Stretching zero-point energy of 2,5-dihydro-1H-phosphole

Consider the 7 bonds to hydrogen of 2,5-dihydro-1H-phosphole (SMILES C1=CCPC1), leaving out all other motion: 1 is P–H (1.432 Å, a = 1.65 Å⁻¹); 2 and 3 are C–H (1.106 Å, a = 1.97 Å⁻¹); 4 and 5 are C–H (1.103 Å, a = 1.96 Å⁻¹); 6 and 7 are C–H (1.095 Å, a = 1.92 Å⁻¹). With Δrᵢ a bond's extension and aᵢ its Morse parameter, let xᵢ = aᵢΔrᵢ ∈ ℝ, pᵢ = −i∂/∂xᵢ and yᵢ = 1 − exp(−xᵢ). Wilson's kinetic matrix and B3LYP/def2-SVP force constants, rounded and without couplings under 0.4%, give symmetric matrices g and f. In cm⁻¹, H = p·gp + y·fy, with

p·gp = 47p₁² + 70.4(p₂² + p₃²) + 69.7(p₄² + p₅²) + 66.8(p₆² + p₇²) − 3(p₂p₄ + p₃p₅),
y·fy = 29400y₁² + 33100(y₂² + y₃²) + 34100(y₄² + y₅²) + 37600(y₆² + y₇²) + 620(y₂y₄ + y₃y₅).

Bound its lowest eigenvalue E. All claims are about this model, not about experiment.

Bounds, including any figure marked "at least", are rounded outwards (lower ones down, upper ones up); within lower bounds, ε and d·η/2 are rounded up, and the bonds' energies down. The percentages below come from the printed numbers.

Uncoupled, each bond would be a Morse oscillator with energy √(gᵢᵢfᵢᵢ) − gᵢᵢ/4, in all 1163.74989 + 2·1508.91236 + 2·1524.25266 + 2·1568.12807 = 10366.33607. Since |2gᵢⱼpᵢpⱼ| ≤ ε(gᵢᵢpᵢ² + gⱼⱼpⱼ²) for ε = |gᵢⱼ|/√(gᵢᵢgⱼⱼ), and likewise for f, paying for the cross terms leaves the shares (1, 0.978, 0.978, 0.978, 0.978, 1, 1) of the gᵢᵢ and (1, 0.99, 0.99, 0.99, 0.99, 1, 1) of the fᵢᵢ. So E ≥ 1163.74 + 2·1484.84 + 2·1499.94 + 2·1568.12 = 10269.54, and with one quantum in bond 1 the next level is at least 12526.54.

Completing a square with any vector field F(x) gives p·gp ≥ div F − F·g⁻¹F. Take F = N(y − η) for a matrix N with diagonal d, so that div F = Σdᵢ(1 − yᵢ), and put η = f⁻¹d/2. What remains is a quadratic form, and

E ≥ tr N − d·η/2 whenever f − Nᵀg⁻¹N ⪰ 0.

For N = diag(1175.4, 1516.9, 1516.9, 1532.1, 1532.1, 1584.7, 1584.7) that matrix has the pivots 5.00, 401, 401, 5.94, 5.94, 6.08, 6.08, and E ≥ 10442.8 − 113.69. The choice N = √(gf) makes the matrix vanish. Its trace is half the sum of the harmonic frequencies 2351.0, 3043.8, 3043.8, 3091.9, 3091.9, 3169.7, 3169.7, which before their rounding is at least 10480.8158. It has d = (1175.50, 1526.33, 1526.33, 1541.50, 1541.50, 1584.83, 1584.83) and η = (0.0200, 0.0228, 0.0228, 0.0224, 0.0224, 0.0211, 0.0211), whose unrounded values give d·η/2 ≤ 114.5433.

From above, take the product of exp(−bᵢ(1 − mᵢ)xᵢ + bᵢyᵢ), with b = (25.01, 21.68, 21.68, 22.12, 22.12, 23.72, 23.72) and means ⟨y⟩ = m = (0.02, 0.0228, 0.0228, 0.0224, 0.0224, 0.0211, 0.0211). Its energy is 5125.745 (kinetic) + 5126.725 (variances) + 114.507 (m·fm). Ritz's method multiplies it by polynomials in y. Each distance below is to the best opposite bound, 10366.278124 or 10366.278126, relative to the anharmonic correction 114.5433.

method | bound | distance | time
N diagonal | ≥ 10329.11 | 32% | 30 ms
N on bonds that meet (11 entries) | ≥ 10366.2725 | 0.0049% | 20 ms
N full (49 entries) | ≥ 10366.2725 | 0.0049% | 10 ms
degree 0 (1 function) | ≤ 10366.98 | 0.61% | 40 ms
degree 2 (36 functions) | ≤ 10366.289 | 0.0095% | 40 ms
degree 4 (330 functions) | ≤ 10366.278136 | 1.0×10⁻⁵% | 60 ms
degree 6 (1716 functions) | ≤ 10366.278126 | 1.7×10⁻⁶% | 100 ms

Temple's inequality, with the variance 0.0009003 at degree 6 and the next level's bound 12526.54, gives E ≥ 10366.278124. That beats the full N. So 10366.278124 ≤ E ≤ 10366.278126 for 2,5-dihydro-1H-phosphole, and the uncoupled value is too high by at least 0.057.

Forcing some entries of N to zero, and maximizing its trace again, shows what the 5 kinds of pair with the largest |NᵢⱼNⱼᵢ| are worth; the loss is the fall in the lower bound. Couplings are relative to the geometric mean of the diagonal, and the correlation of the y's is the Ritz state's.

pairs | bonds | in g | in f | correlation | loss
(2,4) (3,5) | C–H, C–H | −0.021 | 0.009 | −0.015 | 37
(1,2) (1,3) | P–H, C–H | 0 | 0 | 0.000 | <0.3
(1,4) (1,5) | P–H, C–H | 0 | 0 | 0.000 | <0.3
(1,6) (1,7) | P–H, C–H | 0 | 0 | 0.000 | <0.3
(2,3) | C–H, C–H | 0 | 0 | 0.000 | <0.3

For other masses, recalculate the full N, and the Ritz value at degree 6 with b and m adapted to the new g. A deuteron on bond 1 makes g₁₁ = 24.25 and 10040.823 ≤ E ≤ 10040.830. A deuteron on bond 2 makes g₂₂ = 37.97 and 9968.7394 ≤ E ≤ 9968.7454. A deuteron on bond 4 makes g₄₄ = 37.6 and 9964.7420 ≤ E ≤ 9964.7480. A deuteron on bond 6 makes g₆₆ = 35.99 and 9952.4286 ≤ E ≤ 9952.4342. In this model deuterium therefore prefers bond 6 (C–H), by at least 12 cm⁻¹.

Gaps and ratios use the printed bounds unless stated. Intermediate decimals and uncertified values are each rounded from full precision. The final lower bound is from Temple's inequality.